Band minimum with Rashba spin–orbit coupling and a Zeeman term, in a hexagonal lattice with plane group p31m

A spin-½ particle in the infinite plane has H = p² + p₁σy − p₂σx + 0.2 σz + V, where p₁ and p₂ are the components of −i∇ along ∇x and across it (on the side of ∇y), and

V = −0.6 C₁ + 0.3 C₂ + 0.2 C₃
C₁ = sin(2x − y) − sin(x − 2y) − sin(x + y)
C₂ = cos 2x + cos 2y + cos(2x − 2y)
C₃ = sin(3x − 2y) + sin(3x − y) − sin(2x − 3y) − sin(2x + y) − sin(x − 3y) − sin(x + 2y)

The coordinates are the phases bᵢ·r of the cell's reciprocal basis, so ∇² = ∂x² + ∂x∂y + ∂y², with energies in units of ħ²b₁²/2m. Reciprocal vectors G = (h, j) have integer entries, and |G|² = h² + hj + j². Bound its least energy E₁ over all Bloch vectors.

Bounds are rounded outwards (lower ones down, upper ones up), and squared distances and the terms in a sum's upper bound are rounded up. Percentages come from the printed numbers.

Term by term V ≥ −(0.6×3 + 0.3×3 + 0.2×6) = −3.9, and subdividing the cell proves V ≥ v = −1.61. First bound E₀, the least energy of p² + V, whose eigenfunction is positive and so fully symmetric.

function | t = p² | mean square
f₁ = 1 | 0 | 1
f₂ = sin(2x − y) − sin(x − 2y) − sin(x + y) | 3 | 3/2
f₃ = cos 2x + cos 2y + cos(2x − 2y) | 4 | 3/2
f₄ = sin(3x − 2y) + sin(3x − y) − sin(2x − 3y) − sin(2x + y) − sin(x − 3y) − sin(x + 2y) | 7 | 3

C₁f₁ = f₂
C₂f₁ = f₃
C₃f₁ = f₄
Vf₁ = −0.6 f₂ + 0.3 f₃ + 0.2 f₄

So f₁ has energy θ = 0, and squared couplings (after normalization) w₂ = 0.6²×(3/2) = 0.54, w₃ = 0.3²×(3/2) = 0.135 and w₄ = 0.2²×3 = 0.12. Orthogonal to f₁, p² + V ≥ t + v ≥ 1 − 1.61 = −0.61. By the Schur complement, any E below −0.61 with Σ w/(t + v − E) ≤ θ − E is a lower bound. At E = −0.611 the sum is 0.54/2.001 + 0.135/3.001 + 0.12/6.001 ≤ 0.2699 + 0.0450 + 0.0200 = 0.3349, and θ − E = 0.611, so E₀ ≥ −0.611. V averages 0 in f₂, so f₁ + u f₂ has energy (−1.8 u + 4.5 u²)/(1 + 1.5 u²), and u = 0.19 gives E₀ ≤ −0.170. More functions give −0.2126 ≤ E₀ ≤ −0.2125.

Without V the least energy is min [p² − √(p² + 0.04)] = −0.29, so E₁ ≥ −1.900. Multiplying the minimizing spinor plane wave by that eigenfunction gives E₁ ≤ E₀ − 0.29 ≤ −0.502. Completing squares, H = (p₁ + 0.5σy)² + (p₂ − 0.5σx)² − 0.5 + 0.2σz + V. A gauge field, even a matrix one, can't bring the kinetic energy below that of the spinor's modulus, so this diamagnetic inequality gives E₁ ≥ E₀ − 0.5 − 0.2 ≥ −0.913. Or give a share s of p² to the spin terms and the rest to V, and add the two parts' least energies. These rows include the best of s = 0.1, 0.2, …, 0.9:

s | spin part ≥ | lattice part ≥ | E₁ ≥
0.4 | −0.641 | −0.335 | −0.976
0.6 | −0.441 | −0.465 | −0.906
0.8 | −0.345 | −0.724 | −1.069

V's symmetries, with the spin turned to match and time reversed for each reflection, leave 1/6 of the zone, a quadrilateral with corners Γ = (0, 0), M = (1/2, 0), M′ = (0, 1/2) and K = (1/3, 1/3). Keep 218 spinor waves, and use H ≥ p² − |p| − 1.81 on the rest, with |p| ≥ |G| − max |k|, in a Schur complement at energy 0.4, to get a lower matrix. Cut the domain into cells, and let μ be the lower matrix's least eigenvalue at k, which is at most the lowest band there. For any point c, μ − |k − c|² is concave in k, so its least value at the corners bounds the whole cell. With rounded entries, eight triangles give E₁ ≥ −0.577:

corners | μ there | c | squared distance to c | least difference
Γ, (0, 1/4), (1/6, 1/6) | −0.494, −0.525, −0.534 | (0.12, 0.13) | 0.047, 0.015, 0.006 | −0.541
Γ, (1/4, 0), (1/6, 1/6) | −0.494, −0.528, −0.534 | (0.14, 0.11) | 0.048, 0.013, 0.006 | −0.542
(0, 1/4), M′, (1/6, 1/6) | −0.525, −0.555, −0.534 | (0.06, 0.38) | 0.029, 0.011, 0.035 | −0.569
(1/12, 1/3), M′, K | −0.547, −0.555, −0.555 | (0.17, 0.42) | 0.023, 0.022, 0.021 | −0.577
(1/6, 1/6), (1/12, 1/3), K | −0.534, −0.547, −0.555 | (0.24, 0.3) | 0.033, 0.021, 0.013 | −0.568
(1/6, 1/6), (1/3, 1/12), K | −0.534, −0.550, −0.555 | (0.31, 0.23) | 0.034, 0.019, 0.014 | −0.569
(1/4, 0), M, (1/6, 1/6) | −0.528, −0.555, −0.534 | (0.38, 0.06) | 0.029, 0.011, 0.035 | −0.569
(1/3, 1/12), M, K | −0.550, −0.555, −0.555 | (0.42, 0.17) | 0.023, 0.022, 0.021 | −0.577

Ritz's value at (27/64, 1/8), found by the bisection below, gives E₁ ≤ −0.555161. The slack is the distance to the best upper bound, as a share of E₀ − E₁ ≈ 0.343. Now bisect the worst cell repeatedly, each half keeping its parent's bound if that is better. Here the corner values and distances aren't rounded.

method | E₁ ≥ | slack | time
diamagnetic | −0.913 | 104% | –
sharing, s = 0.6 | −0.906 | 102% | –
two triangles | −0.612 | 17% | 0.1 s
eight triangles | −0.576 | 6.1% | 0.7 s
30 triangles | −0.5584 | 0.94% | 2.4 s
120 triangles | −0.55538 | 0.064% | 9.7 s
500 triangles | −0.555167 | 0.0017% | 35 s

So −0.555167 ≤ E₁ ≤ −0.555161. At Γ the band is at least −0.494, so the minimum isn't there. The spin terms gain between 1.18 and 1.19 times what they do without V. At other couplings:

spin–orbit terms times | E₀ − E₁ | without V | a near-best k
0.5 | [0.214, 0.215] | 0.200 | (0, 0)
1 | [0.342, 0.343] | 0.290 | (0.42, 0.13)
1.5 | [0.767, 0.768] | 0.580 | (0, 0)